The quadrupole moment Θ_xx of cyclobutenedione from energy bounds alone

Cyclobutenedione, C₄H₂O₂, is the planar ring C(O)–C(O)–CH–CH, numbered 1 to 4 in that order, with O5 on C1 and O6 on C2. The ring atoms lie on a circle in the yz plane, with z pointing from its centre to the middle of C1–C2 and numbers increasing from +z towards +y, and outside bonds are radial. Its bonds, and their symmetric copies, are C1–C2 = 1.58, C2–C3 = 1.51, C3–C4 = 1.36, C1–O5 = 1.19 and C–H = 1.09 Å. Ĥ is the Coulomb Hamiltonian of 6 π electrons (36 more are frozen) in 6 orbitals: π₁² π₂² π₃² of Hartree–Fock (RHF) in cc-pVDZ, and the 3 virtual π combinations closest to the STO-3G space. Its rounded integrals define a finite-basis problem, not the continuum one. Energies are in mEh, with totals counted from E(RHF) = −302.320 Eh. The Fock levels are π₁ −612 (23% each on C1 and C2), π₂ −539 (34% each on O5 and O6), π₃ −425 (37% each on C3 and C4), π₄ 151 (33% each on C3 and C4), π₅ 177 (27% each on C1 and C2) and π₆ 392 (25% each on C1 and C2). Percentages are uncertified weights of orbitals on atoms and, below, of vectors in excitations i → a of the RHF determinant (only the largest are listed).

ψ is the lowest of 92 ¹A₁ states (in C₂v), and A is the quadrupole moment Θ_xx, ½Σq(3x² − r²) over all charges q, about the centre of nuclear charge (in ea₀²). Operators are projected on these states. Enclose ⟨A⟩ in ψ from the concavity of the lowest energy of Ĥ + λA, using a sharp floor under the second level and these trial states, found anew at each λ in fixed orbitals: configuration interaction truncated by excitation rank. Bounds are rounded outwards. Widths are taken from the printed bounds; other table entries, intermediate steps and diagnostics use unrounded values.

As exceptions, the worked example's bounds on ⟨A⟩, its δ, each λ* and ratios quoted in the text come from the printed numbers. The Ritz bound U is rounded up, and Temple's L down.

Shell by shell, RHF gives −16.765 (nuclei and frozen electrons) + 2×2.431 (π₁) + 2×4.221 (π₂) + 2×2.865 (π₃) ≈ 2.27. A's spectrum lies between A₋ = −12.4 and A₊ = 14.1. With ψ as a trial state, the lowest ¹A₁ level of Ĥ + λ(A − 2.3) obeys E₀(λ) ≤ E₀(0) + λ(⟨A⟩ − 2.3). So ⟨A⟩ is enclosed by a Ritz bound U ≥ E₀(0) and Temple's L = E − σ²/(β − E) ≤ E₀(±λ), where E and σ are a trial state's mean energy and spread. β is the second level (at λ = 0, 40% π₃ → π₅) rounded down, and is proved by an untimed Cholesky factorization after lifting the lowest state. λ is in mEh per ea₀².

CISDT (62 functions) has U = −72.6. At λ = 20, L = −99.00 − 84.585²/(256 + 99.00) ≈ −119.2, so ⟨A⟩ ≥ 2.3 + (−119.2 + 72.6)/20 ≈ −0.1. At λ = −20, L = −77.29 − 64.762²/(293 + 77.29) ≈ −88.7, so ⟨A⟩ ≤ 2.3 + (−72.6 + 88.7)/20 ≈ 3.2.
λ | E | σ | β | L | ⟨A⟩
−100 | −395.9 | 91.6 | 5 | −416.9 | ≤ 5.8
−50 | −144.5 | 40.8 | 240 | −148.9 | ≤ 3.9
−20 | −77.3 | 64.8 | 293 | −88.7 | ≤ 3.2
−10 | −71.0 | 73.6 | 293 | −85.9 | ≤ 3.7
−5 | −70.8 | 77.3 | 290 | −87.4 | ≤ 5.3
0 | −72.6 | 80.3 | 286 | −90.6 | –
5 | −76.4 | 82.6 | 280 | −95.6 | ≥ −2.3
10 | −82.0 | 84.1 | 274 | −101.9 | ≥ −0.7
20 | −99.0 | 84.6 | 256 | −119.2 | ≥ −0.1
50 | −191.7 | 70.3 | 171 | −205.4 | ≥ −0.4
100 | −473.0 | 65.4 | −76 | −483.8 | ≥ −1.9

Summed over excited states, the uncertified curvature −E₀″(0) is χ = 2×1.51²/425 (44% π₃ → π₅) + 2×2.50²/537 (65% π₁ → π₅) + 2×2.64²/611 (22% π₂ → π₄) + 2×2.01²/638 (32% π₃² → π₄²) + … ≈ 0.0756. If the uncertainty δ = U − L(0) = 18.0 and χ stayed constant, ±λ would give a width of 2δ/λ + χλ, which is least, 3.3, at λ* = √(36.0/0.0756) ≈ 22. Of the actual 3.3, rounding aside, about 48% comes from curvature, 40% from the errors of L and the rest from the error of U.

For each trial space, trying round λ in a range set by λ*, the excitation gap and A's spread, and with the width in units of 0.579, the distance from RHF's 2.269 to the uncertified true 1.690:
trial | dimension | ms each | δ | λ* | best λ tried | lower | upper | width
RHF | 1 | <0.1 | 230 | 78 | 20, −50 | A₋ | A₊ | 46
CISD | 30 | 0.4 | 19 | 22 | ±20 | −0.4 | 3.6 | 6.9
CISDT | 62 | 0.4 | 18 | 22 | ±20 | −0.1 | 3.2 | 5.7
CISDTQ | 87 | 0.6 | 0.46 | 3.5 | ±5 | 1.40 | 1.97 | 0.98
CISDTQ5 | 91 | 0.6 | 0.36 | 3.1 | ±2 | 1.42 | 1.95 | 0.92

From CISDT to CISDTQ5, δ shrinks 50-fold and the width 6.2-fold. The RHF value, 2.269, is first excluded by CISDTQ, and CISDTQ5 proves that correlation in this space lowers ⟨A⟩ by 0.31 to 0.85 ea₀². ⟨A⟩ is positive, as CISDTQ is the first to prove. Of the uncertified shift, −0.579, changes of occupation (chiefly π₁ −0.048, π₂ −0.060, π₃ −0.077, π₄ +0.079 and π₅ +0.068) supply −0.084. The other −0.495 is off-diagonal, A_pq times the density matrix, with its largest terms from π₁–π₅ (2×2.73×(−0.0256) ≈ −0.14), π₂–π₄ (2×1.72×(−0.0357) ≈ −0.12) and π₃–π₅ (2×0.888×(−0.0638) ≈ −0.11).